Barta bounds for the 5gφ level of ON¹⁴⁺ at R = 3

An electron in ℝ³ has H = −½Δ − 8/r_A − 7/r_B in atomic units, with A and B fixed 3 apart. With ξ = (r_A+r_B)/3 and η = (r_B−r_A)/3, 5gφ is ρ³e^(3iφ)f(ξ)g(η), in cylindrical ρ and φ, where f has no node and g has one node. We enclose its energy E without any integral.

Bounds are rounded outwards (lower ones down, upper ones up). Gaps come from the printed bounds.

For E = −(2/9)p², 2r_Ar_B(H−E) acts on fg as the sum of
X = −(ξ²−1)∂² − 8ξ∂ + p²(ξ²−1) − 45ξ and Y = −(1−η²)∂² + 8η∂ + p²(1−η²) − 3η.
X's lowest eigenvalue α and Y's second β grow with p and cancel at 5gφ, so α + β ≥ 0 at some p proves E ≥ −(2/9)p². Barta's inequality, applied between the nodes, keeps them within the ranges of Xf/f and Yg/g for trial functions with the right numbers of nodes. These ratios have poles unless Xf and Yg vanish at the nodes.

From below, take p = 4.105, t = (ξ−1)/(ξ+1) in [0,1), and f = (ξ+1)^(1.49) e^(−4.105ξ)h(t). Then Xf/f has the term (8.21×5.49 − 45)ξ ≥ 0.0729, and the rest is −18.1929 − 6.6901t − [t(1−t)²h″ + (4 − 15.44t − 4.98t²)h′]/h. Put h = exp(∫v dt) with v = 0.4. That makes the rest
−19.7929 − 0.6741t + 2.312t² − 0.16t³,
whose turning and end values are −19.7929 at t = 0, −19.8425 at 0.15 and −18.3150 at 1. Adding the ξ term's 0.0729, α ≥ −19.770.
Put g = (η−0.13)exp(∫v dη) with v = ℓ + (η−0.13)(1.6 − 0.1η), where ℓ ≈ 0.5289 has the least degree that makes Yg vanish at 0.13. Then Yg/g = 16.8510 − 3η − 16.8510η² − (1−η²)(1.7160 + 0.8353η + 2.5376η² − 0.3226η³ + 0.01η⁴) + 8η(0.3209 + 1.613η − 0.1η²) − (−4.9375 − 1.2579η − 3.2η² + 0.2η³), the last bracket coming from differentiating the factor (η−0.13). That is
20.0725 − 0.0100η − 1.5686η² + 0.1579η³ + 2.5276η⁴ − 0.3226η⁵ + 0.01η⁶,
whose turning and end values are 21.2161 at η = −1, 19.8250 at −0.55, 20.0726 at −0.003, 19.8339 at 0.56 and 20.8669 at 1. So β ≥ 19.824, α + β ≥ 0.054, and E ≥ −(2/9)(4.105)² ≥ −3.745. Here and below, coefficients are shown rounded, but each step and value uses the exact ones.

From above, take p = 4.05, and f = (ξ+1)^(1.55) e^(−4.05ξ)h(t). Then Xf/f has the term (8.1×5.55 − 45)ξ ≤ −0.045, and the rest is −18.755 − 7.053t − [t(1−t)²h″ + (4 − 15.1t − 5.1t²)h′]/h. Put h = exp(∫v dt) with v = 0.35. That makes the rest
−20.155 − 1.89t + 2.03t² − 0.123t³,
whose turning and end values are −20.155 at t = 0, −20.608 at 0.49 and −20.138 at 1. Adding the ξ term's −0.045, α ≤ −20.18.
Put g = (η−0.12)exp(∫v dη) with v = ℓ + (η−0.12)(1.48 − 0.06η), where ℓ ≈ 0.487 has the least degree that makes Yg vanish at 0.12. Then Yg/g = 16.403 − 3η − 16.403η² − (1−η²)(1.583 + 0.800η + 2.175η² − 0.178η³ + 0.004η⁴) + 8η(0.309 + 1.487η − 0.06η²) − (−5.157 − 1.094η − 2.96η² + 0.12η³)
= 19.976 − 0.231η − 2.137η² + 0.379η³ + 2.171η⁴ − 0.178η⁵ + 0.004η⁶,
whose turning and end values are 20.045 at η = −1, 19.512 at −0.71, 19.983 at −0.05, 19.389 at 0.69 and 19.984 at 1. So β ≤ 20.05, α + β ≤ −0.13, and E ≤ −(2/9)(4.05)² ≤ −3.645.

At p = 4.105, α's floor −19.770 becomes −24.82 without the coefficient 0.4. At p = 4.105, β's floor 19.824 becomes 18.95 with the node 0.13 at 0.08, 19.11 with the node 0.13 at 0.18, 6.75 without the coefficient 1.6 and 19.74 without the coefficient −0.1. Without (ξ+1)^(1.49), Xf/f would fall like −12.16ξ and give no bound.

Tuning p, the nodes and the polynomials in the two exponents, of the listed degrees in t and η, gives these bounds on E. It starts from a fit to the finite-difference results below. The slack is how far the floors lie under α and β at the true p.
degrees | lower | upper | gap/(−E) | slack under α, β | time
0, 1 | −5.67 | −3.19 | 67% | 5, 12 | 20 ms
0, 2 | −4.11 | −3.53 | 16% | 5, 0.2 | 40 ms
1, 3 | −3.734 | −3.664 | 1.9% | 0.02, 0.09 | 60 ms
1, 4 | −3.728 | −3.696 | 0.86% | 0.02, 0.02 | 60 ms
2, 5 | −3.7253 | −3.7233 | 0.054% | 0.003, 0.01 | 60 ms
3, 7 | −3.72407 | −3.72395 | 0.0032% | 2×10⁻⁵, 0.0003 | 90 ms
4, 9 | −3.7240400 | −3.7240347 | 0.00014% | 4×10⁻⁶, 4×10⁻⁵ | 0.1 s

Finite differences, uncertified, give E ≈ −3.72404 and α = −β ≈ −19.86, with g vanishing at η ≈ 0.130.